Stretching zero-point energy of vinyl isothiocyanate

Consider the 7 bonds of vinyl isothiocyanate (SMILES C=CN=C=S), with the dihedral C–C–N–C near 180°, leaving out all other motion: 1 is C–C (1.341 Å, a = 1.86 Å⁻¹); 2 is C–N (1.370 Å, a = 1.98 Å⁻¹); 3 is C–N (1.195 Å, a = 2.08 Å⁻¹); 4 is C–S (1.583 Å, a = 1.93 Å⁻¹); 5 is C–H (1.098 Å, a = 1.94 Å⁻¹); 6 is C–H (1.092 Å, a = 1.91 Å⁻¹); 7 is C–H (1.091 Å, a = 1.91 Å⁻¹). With Δrᵢ a bond's extension and aᵢ its Morse parameter, let xᵢ = aᵢΔrᵢ ∈ ℝ, pᵢ = −i∂/∂xᵢ and yᵢ = 1 − exp(−xᵢ). Wilson's kinetic matrix and B3LYP/def2-SVP force constants, rounded and without couplings under 0.4%, give symmetric matrices g and f. In cm⁻¹, H = p·gp + y·fy, with

p·gp = 9.72p₁² + 10.23p₂² + 11.29p₃² + 7.197p₄² + 68.24p₅² + 66.15(p₆² + p₇²) − 5.77p₁p₂ − 5.242p₁p₅ − 5.22p₁p₆ − 4.964p₁p₇ − 9.251p₂p₃ − 4.556p₂p₅ − 11.26p₃p₄ − 4.914p₆p₇,
y·fy = 69810y₁² + 44330y₂² + 96120y₃² + 49210y₄² + 36330y₅² + 39170y₆² + 39490y₇² + 10320y₁y₂ − 1981y₁y₃ + 617.2y₁y₄ + 1209y₁y₅ + 448.1y₁y₆ + 3927y₂y₃ − 1452y₂y₄ + 2847y₂y₅ + 11180y₃y₄ − 695.6y₃y₅ + 378.5y₄y₅.

Bound its lowest eigenvalue E. All claims are about this model, not about experiment.

Bounds, including any figure marked "at least", are rounded outwards (lower ones down, upper ones up); within lower bounds, ε and d·η/2 are rounded up. The percentages below come from the printed numbers.

Uncoupled, each bond would be a Morse oscillator with energy √(gᵢᵢfᵢᵢ) − gᵢᵢ/4, in all 821.313 + 670.864 + 1038.904 + 593.318 + 1557.475 + 1593.151 + 1599.712 = 7874.737. Since |2gᵢⱼpᵢpⱼ| ≤ ε(gᵢᵢpᵢ² + gⱼⱼpⱼ²) for ε = |gᵢⱼ|/√(gᵢᵢgⱼⱼ), and likewise for f, paying for the cross terms leaves the shares (0.407, 0.192, −0.056, 0.375, 0.811, 0.859, 0.864) of the gᵢᵢ and (0.87, 0.824, 0.868, 0.891, 0.94, 0.995, 1) of the fᵢᵢ. With a share that is negative, this way of separating the bonds gives no useful bound.

Completing a square with any vector field F(x) gives p·gp ≥ div F − F·g⁻¹F. Take F = N(y − η) for a matrix N with diagonal d, so that div F = Σdᵢ(1 − yᵢ), and put η = f⁻¹d/2. What remains is a quadratic form, and

E ≥ tr N − d·η/2 whenever f − Nᵀg⁻¹N ⪰ 0.

For N = diag(502.1, 295.2, 434.3, 260.4, 1437.7, 1501.4, 1509.8) that matrix has the pivots 38900, 29900, 47500, 21900, 3140, 3140, 0.136, and E ≥ 5940.9 − 44.86. The choice N = √(gf) makes the matrix vanish. Its trace is half the sum of the harmonic frequencies 713.6, 1228.8, 1648.2, 2231.5, 3149.5, 3177.8, 3285.7, which before their rounding is at least 7717.55. It has d = (803.63, 619.13, 980.46, 519.01, 1572.03, 1608.28, 1615.02) and η = (0.00514, 0.00556, 0.00484, 0.00469, 0.0214, 0.0205, 0.0204), whose unrounded values give d·η/2 ≤ 57.17.

From above, take the product of exp(−bᵢ(1 − mᵢ)xᵢ + bᵢyᵢ), with b = (84.75, 65.83, 92.27, 82.69, 23.07, 24.33, 24.43) and means ⟨y⟩ = m = (0.00524, 0.00616, 0.00511, 0.00544, 0.0214, 0.0205, 0.0205). Its energy is 3908.50 (kinetic) + 3909.13 (variances) + 58.47 (m·fm). Ritz's method multiplies it by polynomials in y. Each distance below is to the best opposite bound, 7660.38 or 7661.14, relative to the anharmonic correction 57.17.

method | bound | distance | time
N diagonal | ≥ 5896.04 | 3090% | 30 ms
N on bonds that meet (23 entries) | ≥ 7538.9 | 214% | 60 ms
N full (49 entries) | ≥ 7660.38 | 1.3% | 30 ms
degree 0 (1 function) | ≤ 7876.1 | 377% | 50 ms
degree 2 (36 functions) | ≤ 7692.2 | 56% | 50 ms
degree 4 (330 functions) | ≤ 7666.4 | 11% | 70 ms
degree 6 (1716 functions) | ≤ 7662.0 | 2.8% | 200 ms
degree 8 (6435 functions) | ≤ 7661.14 | 1.3% | 500 ms

So 7660.38 ≤ E ≤ 7661.14 for vinyl isothiocyanate, and the uncoupled value is too high by at least 210.

Forcing some entries of N to zero, and maximizing its trace again, shows what the 5 kinds of pair with the largest |NᵢⱼNⱼᵢ| are worth; the loss is the fall in the lower bound. Couplings are relative to the geometric mean of the diagonal, and the correlation of the y's is the Ritz state's.

pairs | bonds | in g | in f | correlation | loss
(3,4) | C–N, C–S | −0.625 | 0.081 | −0.388 | 480
(2,3) | C–N, C–N | −0.430 | 0.030 | −0.257 | 330
(1,2) | C–C, C–N | −0.289 | 0.093 | −0.204 | 140
(2,4) | C–N, C–S | 0 | −0.016 | −0.058 | 71
(1,7) | C–C, C–H | −0.098 | 0 | −0.047 | 94

For other masses, recalculate the full N, and the Ritz value at degree 8 with b and m adapted to the new g. A deuteron on bond 5 makes g₅₅ = 36.79 and 7244.50 ≤ E ≤ 7245.29. A deuteron on bond 6 makes g₆₆ = 35.66 and 7237.57 ≤ E ≤ 7238.34. A deuteron on bond 7 makes g₇₇ = 35.66 and 7236.09 ≤ E ≤ 7236.86. In this model deuterium therefore prefers bond 7 (C–H), by at least 0.71 cm⁻¹.

Gaps and ratios use the printed bounds unless stated. Intermediate decimals and uncertified values are each rounded from full precision. The final lower bound is that of the full N, kept to eight decimals.